Local-energy lower bounds in the singlet M = 0⁺ sector of charges −1, −1, +5/4 with masses 1, 1, 3 in a plane

Particles 1, 2 and 3 have charges −1, −1, +5/4 and masses 1, 1, 3, and move in a continuous plane, with 1/r potentials. The first two are identical, with spin ½. With ħ = 1,
H = p₁²/2 + p₂²/2 + p₃²/6 − 1.25/r₁ − 1.25/r₂ + 1/r₁₂,
where r₁ and r₂ are measured from particle 3 and p₃ = −p₁ − p₂.
The singlet M = 0⁺ sector has angular momentum 0, even parity under reflection and symmetry in the positions of 1 and 2. Its continuum starts at E∞ = −2.34375, the 1s energy of the pair (1, 3), whose reduced mass is 0.75. Bound the bottom E₁ of its spectrum from below without knowing any higher level, with gaps relative to the binding energy B = E∞ − E₁.

Bounds and the final range are rounded outwards (lower ends down, upper ends up). Gaps come from the printed numbers.

Barta's inequality. Take φ = exp(−S), which needn't be normalizable. Writing ψ = φf gives ⟨H⟩ = ∫ |φ|² Σᵢ|∇ᵢf|²/(2mᵢ) + ⟨Hφ/φ⟩, so E₁ is at least the infimum of the local energy Hφ/φ = V + Σᵢ(ΔᵢS − |∇ᵢS|²)/(2mᵢ). The poles of the potential V cancel if S's slope in each distance is exactly that pair's reduced mass times its attraction, divided by ½ (in a plane), here 0.75 × 1.25/0.5 and −0.5 × 1/0.5. That gives S₀ = 1.875r₁ + 1.875r₂ − r₁₂ and, with θᵢ the angle at particle i,
Hφ/φ = −5.6875 + 1.875 cos θ₁ + 1.875 cos θ₂ − 1.171875 cos θ₃.
This is least on a straight line, since a stationary triangle would need all three cosines' coefficients to share a strict sign. With particle 1, 2 or 3 in the middle it is −6.859375, −6.859375 or −0.765625, so E₁ ≥ −6.859375. Dropping the repulsion and p₃² gives −6.25, which is better. From above, 154 Hylleraas terms give E₁ ≤ −2.9121, which sets the scale B ≈ 0.5684.

Cubic corrections. Take S = S₀ + P/(ℓ² + r₁² + r₂²) with ℓ = 1, where the cubic P leaves those slopes unchanged wherever two particles meet. Hφ/φ is concave in P, so the best P solves a convex problem. Its terms were dropped one at a time, always the one least missed on a sample of triangles. The table admits them in the reverse order, and gives the best bound so far:
term added | E₁ ≥ | gap/B
r₁₂² | −6.859375 | 6.9
(r₁ + r₂)(r₁r₂ − r₁₂²) | −5.53 | 4.6
(r₁³ + r₂³) | −4.69 | 3.1
r₁₂³ | −4.65 | 3.1
[r₁r₂(r₁ + r₂ − r₁₂) + r₁₂(r₁² + r₂²)/2] | −4.33 | 2.5
(r₁² + r₂²) | −4.25 | 2.4
With all the terms, ℓ = 0.1 gives −5.47, ℓ = 0.3 gives −4.87, ℓ = 0.6 gives −4.49 and ℓ = 3 gives −4.81.

Certificates. Clearing denominators turns Hφ/φ − E into a polynomial of degree 11, and its Bernstein coefficients are checked to be nonnegative on boxes of size and shape that cover all triangles, however large. With P's coefficients rounded, which can cost a little,
P = 0.77r₁₂² − 0.46(r₁ + r₂)(r₁r₂ − r₁₂²) proves E₁ ≥ −5.55;
P = 0.73r₁₂² − 0.54(r₁³ + r₂³) − 0.24(r₁ + r₂)(r₁r₂ − r₁₂²) proves E₁ ≥ −4.71;
P = 0.29(r₁² + r₂²) + 0.66r₁₂² − 1.1(r₁³ + r₂³) − 0.49r₁₂³ − 0.77(r₁ + r₂)(r₁r₂ − r₁₂²) + 0.91[r₁r₂(r₁ + r₂ − r₁₂) + r₁₂(r₁² + r₂²)/2] proves E₁ ≥ −4.27. On a few triangles, the local energy of S₀ compares as follows with that for the last P, whose three parts use the unrounded slopes:
r₁, r₂, r₁₂ | Hφ/φ for S₀ | S's three slopes | V | terms linear in S | quadratic term | Hφ/φ
0.3, 0.6, 0.3 | −6.9 | 1.85, 1.44, −0.503 | −2.9 | 4.2 | −5.0 | −3.7
0.3, 0.6, 0.9 | −0.8 | 1.93, 1.56, −0.113 | −5.14 | 5.00 | −2.72 | −2.86
0.6, 0.9, 1.2 | −2.5 | 1.66, 1.17, 0.0508 | −2.6 | 1.3 | −2.7 | −4.0
0.6, 3, 3 | −3.8 | 2.01, 0.575, −0.0364 | −2.2 | 2.2 | −2.9 | −2.9
1.2, 1.5, 0.3 | −6.9 | 1.58, 1.15, −0.669 | 1.5 | −0.5 | −3.9 | −2.9
1.8, 2.4, 3 | −3.1 | 1.43, 0.856, 0.0298 | −0.9 | 0.1 | −1.9 | −2.7

What holds the cubic bound down at ℓ = 1. The dual optimum (uncertified) is a distribution over the triangles where Hφ/φ is least, here with r₁ ≤ r₂. Each row merges nearby triangles and shows the heaviest:
weight | r₁, r₂, r₁₂
43% | 0.69, 0.69, 1.23
18% | infinitely large, as 1.00 : 1.00 : ≈ 0 (flat)
16% | 0.292, 0.292, ≈ 0 (flat)
16% | ≈ 0, 0.608, 0.608 (flat)
7% | infinitely large, as ≈ 0 : 1.00 : 1.00 (flat)
< 1% | all others

Higher degrees. Take S = S₀ + P/(ℓ² + r₁² + r₂²)ⁿ, with P of degree 2n + 1 and ℓ from a coarse scan:
n | coefficients | ℓ | E₁ ≥ | gap/B | seconds
1 | 6 | 1 | −4.25 | 2.4 | 0.2
2 | 23 | 1 | −3.182 | 0.47 | 0.9
3 | 55 | 0.9 | −2.9772 | 0.11 | 6
4 | 106 | 0.6 | −2.9301 | 0.032 | 20
So −2.9301 ≤ E₁ ≤ −2.9121. The binding energy lies between 0.5683 and 0.5864.